Blume–Capel model on the kagome lattice, with J₁, J₂, J₃, h and D

The infinite kagome lattice consists of the integer points (x, y) with x and y not both even, with metric R² = x² + xy + y². Each site has a spin S = 0 or ±1, and H = Σ J SᵢSⱼ + Σ D Sᵢ² − Σ h Sᵢ, counting each pair once, with couplings labelled by symmetry class.

class | R² | example | pairs per site
1 | 1 | (1,0) to (0,1) | 2
2 | 3 | (−1,0) to (0,1) | 2
3 | 4 | (0,1) to (2,1), a site at its midpoint | 2

Bound the ground-state energy per site, E₀, for (J₁, J₂, J₃, h, D) = (6, −2, −1, 4, −1), (3, −1, 1, 1, 4), (5, 3, 3, 27, 10), (20, 3, 2, 16, 18), (20, 19, 13, 146, 45), (−5, 4, 4, 2, −3) and (4, 1, 1, 9, 3).

With spatial averages M = ⟨S⟩, Q = ⟨S²⟩ and C = ⟨SᵢSⱼ⟩, the energy per site is E = 2J₁C₁ + 2J₂C₂ + 2J₃C₃ − hM + DQ. An inequality that holds in every state of a small cluster can be averaged over all the cluster's symmetry images. That makes it a linear constraint on these moments in any configuration, periodic or not. Below, a, b, c, … are the values on a cluster's sites, in order, and brackets give the classes of their pairs. Each step adds a constraint that the last optimum violates, and minimizes E again. The steps were picked from a wider search, with the final certificate known.

For (6, −2, −1, 4, −1), E = −4M − Q + 12C₁ − 4C₂ − 2C₃. Term by term, E ≥ −23 at the moments (M, Q, C₁, C₂, C₃) = (1, 1, −1, 1, 1).
On the pair a (1,0), b (0,1) [in class 1], the integer N = a+b has ⟨N⟩ = 2M and ⟨N²⟩ = 2Q + 2C₁, so N(N−1) ≥ 0 gives L₁ = −M + Q + C₁ ≥ 0. It was −1 at the last optimum; now linear programming gives E ≥ −19 at (0, 1, −1, 1, 1).
On the equilateral triangle a (1,0), b (0,1), c (1,1) [all pairs in class 1], (a+b+c)(a+b+c−1) ≥ 0 gives L₂ = −M + Q + 2C₁ ≥ 0. It was −1; now E ≥ −15 at (−1, 1, −1, 1, 1).
On (1,0), (0,1), (2,1) [ab in class 1; ac in 2; bc in 3], (2a+b−2c)(2a+b−2c−1) ≥ 0 gives L₃ = −M + 9Q + 4C₁ − 8C₂ − 4C₃ ≥ 0. It was −6; now E ≥ −12 at (−1, 1, −1, 1, −1/2).
On the sites of L₂, (a+b+c)(a+b+c+1) ≥ 0 gives L₄ = M + Q + 2C₁ ≥ 0. It was −2; now E ≥ −21/2 at (0, 1, −1/2, 1, −1/4).
On the sites of L₃, ab − ac − bc ≥ −1 in all 3³ states, so L₅ = 1 + C₁ − C₂ − C₃ ≥ 0. It was −1/4; now E ≥ −10 at (0, 1, −1/2, 1, −1/2).
On (0,1), (1,1), (2,1) [ab, bc in 1; ac in 3], ab + ac + bc ≥ −1 in all 3³ states, so L₆ = 1 + 2C₁ + C₃ ≥ 0. It was −1/2; now E ≥ −29/3 at (1/3, 1, −1/3, 1, −1/3).
The certificate is E + 29/3 = 4L₂ + (8/3)L₅ + (2/3)L₆ + 5(1 − Q) + (4/3)(1 − C₂), in which no term is negative. From above, a search of periodic cells suggests S = −1 where x − y ≡ 0 mod 3; otherwise S = +1 (9-site √3×√3 cell). Per cell SᵢSⱼ sums to −6 over 18, 18 over 18 and −6 over 18 pairs, which matches the optimum, so E₀ = −29/3.
Relative to the ordering energy (a uniformly random configuration’s energy minus this one’s), −2/3 + 29/3 = 9, the gap went 148%, 104%, 59%, 26%, 9.3%, 3.7%, 0, and dropping one constraint reopens it to 15% (L₂), 9.3% (L₅) or 3.7% (L₆). For general couplings the multipliers are h on L₂, (2J₁ − 4J₃ − 2h)/3 on L₅, (2J₁ + 2J₃ − 2h)/3 on L₆, h − D on (1 − Q) and (4J₃ + 2h − 2J₁ − 6J₂)/3 on (1 − C₂). Varying D alone, the proof holds for D ≤ 4.

For (3, −1, 1, 1, 4), E = −M + 4Q + 6C₁ − 2C₂ + 2C₃. With L₁ to L₆, E ≥ −3 at (0, 0, 0, 1/2, −1).
On (−1,0), (0,1) [in class 2], (b−a)(b−a−1) ≥ 0 gives L₇ = Q − C₂ ≥ 0. It was −1/2; now E ≥ −2 at (0, 0, 0, 0, −1).
On the sites of L₆, (a+b+c)(a+b+c−1) ≥ 0 gives L₈ = −3M + 3Q + 4C₁ + 2C₃ ≥ 0. It was −2; now E ≥ −4/3 at (0, 2/3, −1/3, 2/3, −1/3).
The certificate is E + 4/3 = (1/2)L₂ + (1/2)L₄ + (4/3)L₆ + 2L₇ + (1/3)L₈. Take S = −1 where x − y ≡ 0 mod 3; S = +1 for 2; otherwise S = 0 (9-site √3×√3 cell). Per cell SᵢSⱼ sums to −6 over 18, 12 over 18 and −6 over 18 pairs, which matches the optimum, so E₀ = −4/3.
Relative to the ordering energy, 8/3 + 4/3 = 4, the gap went 42%, 17%, 0, and dropping one constraint reopens it to 1.4% (L₂), 17% (L₄), 22% (L₆), 21% (L₇) or 17% (L₈). As M = −(1/2)L₂ + (1/2)L₄, any configuration within ε of E₀ has −ε ≤ M ≤ ε.

For (5, 3, 3, 27, 10), E = −27M + 10Q + 10C₁ + 6C₂ + 6C₃. With L₁ to L₈, E ≥ −26 at (1, 0, 1, −1, −1/2).
On (1,0), (a)(a−1) ≥ 0 gives L₉ = −M + Q ≥ 0. It was −1; now E ≥ −24 at (1, 1, 1/2, −1, −1).
On (0,1), (2,1) [in class 3], (a+b−1)(a+b−2) ≥ 0 gives L₁₀ = 1 − 3M + Q + C₃ ≥ 0. It was −2; now E ≥ −17 at (1, 1, 0, −1, 1).
On the sites of L₇, (a+b)(a+b−1) ≥ 0 gives L₁₁ = −M + Q + C₂ ≥ 0. It was −1; now E ≥ −59/5 at (3/5, 1, −1/5, −2/5, −1/5).
On a (1,0), b (0,1), c (1,1), d (2,1) [ab, ac, bc, cd in 1; ad in 2; bd in 3], N = a+b+c+d has ⟨N⟩ = 4M and ⟨N²⟩ = 4Q + 8C₁ + 2C₂ + 2C₃, so (N−1)(N−2) ≥ 0 gives L₁₂ = 1 − 6M + 2Q + 4C₁ + C₂ + C₃ ≥ 0. It was −2; now E ≥ −22/3 at (1/3, 1, 1/6, −2/3, −1).
On the sites of L₁₀, (a+b)(a+b−1) ≥ 0 gives L₁₃ = −M + Q + C₃ ≥ 0. It was −1/3; now E ≥ −7 at (1/2, 1, 1/4, −1/2, −1/2).
On the rectangle a (1,0), b (0,1), c (2,1), d (1,2) [ab, cd in 1; ac, bd in 2; ad, bc in 3], N = a+b+c+d has ⟨N⟩ = 4M and ⟨N²⟩ = 4Q + 4C₁ + 4C₂ + 4C₃, so (N−1)(N−2) ≥ 0 gives L₁₄ = 1 − 6M + 2Q + 2C₁ + 2C₂ + 2C₃ ≥ 0. It was −3/2; now E ≥ −6 at (1, 1, 1/2, 0, 1).
On a (1,0), b (0,1), c (1,1), d (2,1), e (1,2) [ab, ac, bc, cd, ce, de in 1; ad, be in 2; ae, bd in 3], N = a+b+c+d+e has ⟨N⟩ = 5M and ⟨N²⟩ = 5Q + 12C₁ + 4C₂ + 4C₃, so (N−2)(N−3) ≥ 0 gives L₁₅ = 6 − 25M + 5Q + 12C₁ + 4C₂ + 4C₃ ≥ 0. It was −4; now E ≥ −23/5 at (2/5, 2/5, 1/10, 0, 1/5).
The certificate is E + 23/5 = (13/4)L₉ + (2/5)L₁₂ + (21/10)L₁₄ + (7/20)L₁₅. Take S = +1 where x − 5y ≡ 0, 1, 3, 6, 9, 11, 12 mod 18; otherwise S = 0 (27-site cell). Per cell SᵢSⱼ sums to 6 over 54, 4 over 54 and 7 over 54 pairs, and the moments are (11/27, 11/27, 1/9, 2/27, 7/54), so −23/5 ≤ E₀ ≤ −124/27. The gap, (2/5)·(1/54) = 1/135, comes from L₁₂ = 1/54. The search did not close it.
Relative to the ordering energy, 20/3 + 124/27 = 304/27, the gap went 190%, 172%, 110%, 64%, 24%, 21%, 13%, 0.066%, and dropping one constraint widens it to 6.2% (L₉), 0.66% (L₁₂), 5.1% (L₁₄) or 13% (L₁₅). The simpler choice of S = +1 where 3x + y ≡ 0, 1, 4, 7 mod 8; otherwise S = 0 (12-site cell) has moments (1/2, 1/2, 1/4, 1/6, 1/12), so the certificate's nonzero term is L₁₂ = 1/4, and it lies (2/5)·(1/4) = 1/10 above the lower bound.

For (20, 3, 2, 16, 18), E = −16M + 18Q + 40C₁ + 6C₂ + 4C₃. With L₁ to L₁₅, E ≥ −8 at (0, 1, −1/2, −1, 0).
On (1,−1), (−1,0), (0,1) [all pairs in class 2], (a+b+c)(a+b+c−1) ≥ 0 gives L₁₆ = −M + Q + 2C₂ ≥ 0. It was −1; now E ≥ −5 at (0, 1, −1/2, −1/2, 0).
On the sites of L₂, ab + ac + bc ≥ −1 in all 3³ states, so L₁₇ = 1 + 3C₁ ≥ 0. It was −1/2; now E ≥ −14/3 at (0, 2/3, −1/3, −1/3, −1/3).
On the sites of L₁₅, N = a+b+2c+d+e has ⟨N⟩ = 6M and ⟨N²⟩ = 8Q + 20C₁ + 4C₂ + 4C₃, so N(N−1) ≥ 0 gives L₁₈ = −3M + 4Q + 10C₁ + 2C₂ + 2C₃ ≥ 0. It was −2; now E ≥ −2/3 at (8/27, 26/27, −1/3, −1/3, 14/27).
The certificate is E + 2/3 = 9L₂ + L₁₆ + (2/3)L₁₇ + 2L₁₈. Take S = −1 at (1,1); S = +1 at (0,1); otherwise S = 0, with periods (2,0), (0,2) (3-site cell). Per cell SᵢSⱼ sums to −2 over 6, −2 over 6 and 4 over 6 pairs, and the moments are (0, 2/3, −1/3, −1/3, 2/3), so E₀ = −2/3.
Relative to the ordering energy, 12 + 2/3 = 38/3, the gap went 58%, 34%, 32%, 0, and dropping one constraint reopens it to 20% (L₂), 5.3% (L₁₆), 2.6% (L₁₇) or 32% (L₁₈).

For (20, 19, 13, 146, 45), E = −146M + 45Q + 40C₁ + 38C₂ + 26C₃. With L₁ to L₁₈, E ≥ −125/3 at (1, 1, 5/6, 0, 1).
On the sites of L₃, (a+b+c−1)(a+b+c−2) ≥ 0 gives L₁₉ = 2 − 9M + 3Q + 2C₁ + 2C₂ + 2C₃ ≥ 0. It was −1/3; now E ≥ −941/25 at (23/25, 1, 17/25, −1/25, 1).
On the sites of L₁₆, (a+b+c−1)(a+b+c−2) ≥ 0 gives L₂₀ = 2 − 9M + 3Q + 6C₂ ≥ 0. It was −88/25; now E ≥ −32 at (1/2, 1/2, 1/4, 1/6, 1/12).
The certificate is E + 32 = (13/4)L₉ + (3/2)L₁₄ + (7/4)L₁₅ + 8L₁₉ + 2L₂₀. Take S = +1 where 3x + y ≡ 0, 1, 4, 7 mod 8; otherwise S = 0 (12-site cell). Per cell SᵢSⱼ sums to 6 over 24, 4 over 24 and 2 over 24 pairs, which matches the optimum, so E₀ = −32.
Relative to the ordering energy, 30 + 32 = 62, the gap went 16%, 9.1%, 0, and dropping one constraint reopens it to 0.73% (L₉), 0.40% (L₁₄), 6.4% (L₁₅), 0.86% (L₁₉) or 9.1% (L₂₀). For general couplings the multipliers are (5J₁ − 5J₃ − 2h + 6D)/4 on L₉, (2J₁ + 2J₂ + 2J₃ − h + D)/2 on L₁₄, (J₁ − J₃)/4 on L₁₅, (J₃ + h − 3J₁ − 2J₂ − D)/2 on L₁₉ and (J₂ − J₃)/3 on L₂₀. Varying h alone, the proof holds for 130 ≤ h ≤ 149.

For (−5, 4, 4, 2, −3), E = −2M − 3Q − 10C₁ + 8C₂ + 8C₃. With L₁ to L₂₀, E ≥ −27 at (−1, 1, 1, −1, −1).
On the sites of L₆, (a−b+c)(a−b+c−1) ≥ 0 gives L₂₁ = −M + 3Q − 4C₁ + 2C₃ ≥ 0. It was −2; now E ≥ −22 at (−1, 1, 1/2, −1, −1).
On the sites of L₁₆, (a+b+c)(a+b+c+1) ≥ 0 gives L₂₂ = M + Q + 2C₂ ≥ 0. It was −2; now E ≥ −35/2 at (0, 1, 1/4, −1/2, −1).
On the sites of L₆, (2a−b+2c)(2a−b+2c−1) ≥ 0 gives L₂₃ = −3M + 9Q − 8C₁ + 8C₃ ≥ 0. It was −1; now E ≥ −67/4 at (0, 1, 3/8, −1/2, −3/4).
On the sites of L₆, −ab + ac − bc ≥ −1 in all 3³ states, so L₂₄ = 1 − 2C₁ + C₃ ≥ 0. It was −1/2; now E ≥ −15 at (0, 1, 0, −1/2, −1).
On a (1,0), b (0,1), c (1,1), d (2,1), e (1,2), add these lines, whose means follow the arrows:
  ab + de − (ac + bc + cd + ce) → −2C₁
  ad + be → 2C₂
  ae + bd → 2C₃
Over 3⁵ states the least sum is −2, so L₂₅ = 1 − C₁ + C₂ + C₃ ≥ 0. It was −1/2; now E ≥ −37/3 at (1/3, 1, 1/3, −1/3, −1/3).
The certificate is E + 37/3 = (1/2)L₁₆ + (1/6)L₂₀ + 2L₂₄ + 6L₂₅ + 4(1 − Q). Take S = −1 at (1,0), (0,1), (1,1); otherwise S = +1, with periods (2,2), (−2,4) (9-site √3×√3 cell). Per cell SᵢSⱼ sums to 6 over 18, −6 over 18 and −6 over 18 pairs, which matches the optimum, so E₀ = −37/3.
Relative to the ordering energy, −2 + 37/3 = 31/3, the gap went 142%, 94%, 50%, 43%, 26%, 0, and dropping one constraint reopens it to 1.6% (L₁₆), 0.40% (L₂₀), 6.5% (L₂₄) or 26% (L₂₅). As C₁ = 1/3 − (3/4)L₁₆ + (1/12)L₂₀ − L₂₄ + L₂₅ − (1/2)(1 − Q), any configuration within ε of E₀ has 1/3 − (3/2)ε ≤ C₁ ≤ 1/3 + (1/2)ε.

For (4, 1, 1, 9, 3), E = −9M + 3Q + 8C₁ + 2C₂ + 2C₃. With L₁ to L₂₅, E ≥ −36/17 at (5/17, 1, −11/34, −6/17, 7/17).
On the sites of L₁₅, N = a+b+c+d+e has ⟨N⟩ = 5M and ⟨N²⟩ = 5Q + 12C₁ + 4C₂ + 4C₃, so (N−1)(N−2) ≥ 0 gives L₂₆ = 2 − 15M + 5Q + 12C₁ + 4C₂ + 4C₃ ≥ 0. It was −18/17; now E ≥ −17/10 at (2/5, 1, −3/10, −7/30, 53/60).
On the sites of L₁₅, N = a+b+2c+d+e has ⟨N⟩ = 6M and ⟨N²⟩ = 8Q + 20C₁ + 4C₂ + 4C₃, so (N−1)(N−2) ≥ 0 gives L₂₇ = 1 − 9M + 4Q + 10C₁ + 2C₂ + 2C₃ ≥ 0. It was −3/10; now E ≥ −31/20 at (2/5, 1, −9/40, −7/30, 79/120).
On a (1,0), b (3,0), c (0,1), d (1,1), e (2,1), f (3,1), g (1,2), add:
  −6(a + b + c + f) − 12(d + e + g) → −60M
  4(d² + e² + g²) → 12Q
  8(de + dg + eg) + 5(ad + be + cd + ef) + 4(ac + bf) → 52C₁
  4(cg + fg) + 3(ae + bd) → 14C₂
  4(ag + bg) + 3(ce + df) → 14C₃
Over 3⁷ states the least sum is −16, so L₂₈ = 8 − 30M + 6Q + 26C₁ + 7C₂ + 7C₃ ≥ 0. It was −7/8; now E ≥ −278/185 at (2/5, 30/37, −57/370, −77/555, 326/555).
On a cluster of 9 sites, optimized weights (not listed), checked on all 3⁹ states, give L₂₉ = 5 − 29M + 9Q + 25C₁ + 6C₂ + 6C₃ ≥ 0. It was −171/370; now E ≥ −358/253 at (67/253, 219/253, −57/253, −76/253, 98/253).
The certificate is E + 358/253 = (31/253)L₂₆ + (40/253)L₂₇ + (2/253)L₂₈ + (48/253)L₂₉. Take S = −1 at (3,−2), (0,−1), (−7,0), (−5,1), (−2,1), (0,1), (3,1), (5,2), (7,2), (−2,3), (0,3), (0,5); S = 0 at (1,−2), (3,−1), (5,−1), (1,0), (5,0), (7,0), (−3,1), (2,1), (5,1), (8,1), (1,3), (2,3), (3,3), (−3,4), (−3,5), (−2,5), (−1,5); otherwise S = +1, with periods (2,6), (10,−8) (57-site cell). Per cell SᵢSⱼ sums to −18 over 114, −13 over 114 and 30 over 114 pairs, and the moments are (16/57, 40/57, −3/19, −13/114, 5/19), so −358/253 ≤ E₀ ≤ −79/57. The gap, (2/253)·(83/114) + (48/253)·(7/57) = 419/14421, comes from L₂₈ = 83/114 and L₂₉ = 7/57. The search did not close it.
Relative to the ordering energy, 2 + 79/57 = 193/57, the gap went 22%, 9.3%, 4.8%, 3.4%, 0.86%, and dropping one constraint widens it to 3.5% (L₂₆), 1.8% (L₂₇), 0.99% (L₂₈) or 3.4% (L₂₉). The simpler choice of S = −1 where x ≡ 0 mod 2; otherwise S = +1 (3-site cell) has moments (1/3, 1, −1/3, −1/3, 1), so the certificate's nonzero term is L₂₆ = 2/3, and it lies (31/253)·(2/3) = 62/759 above the lower bound.

The searches whose results were kept took 3 s.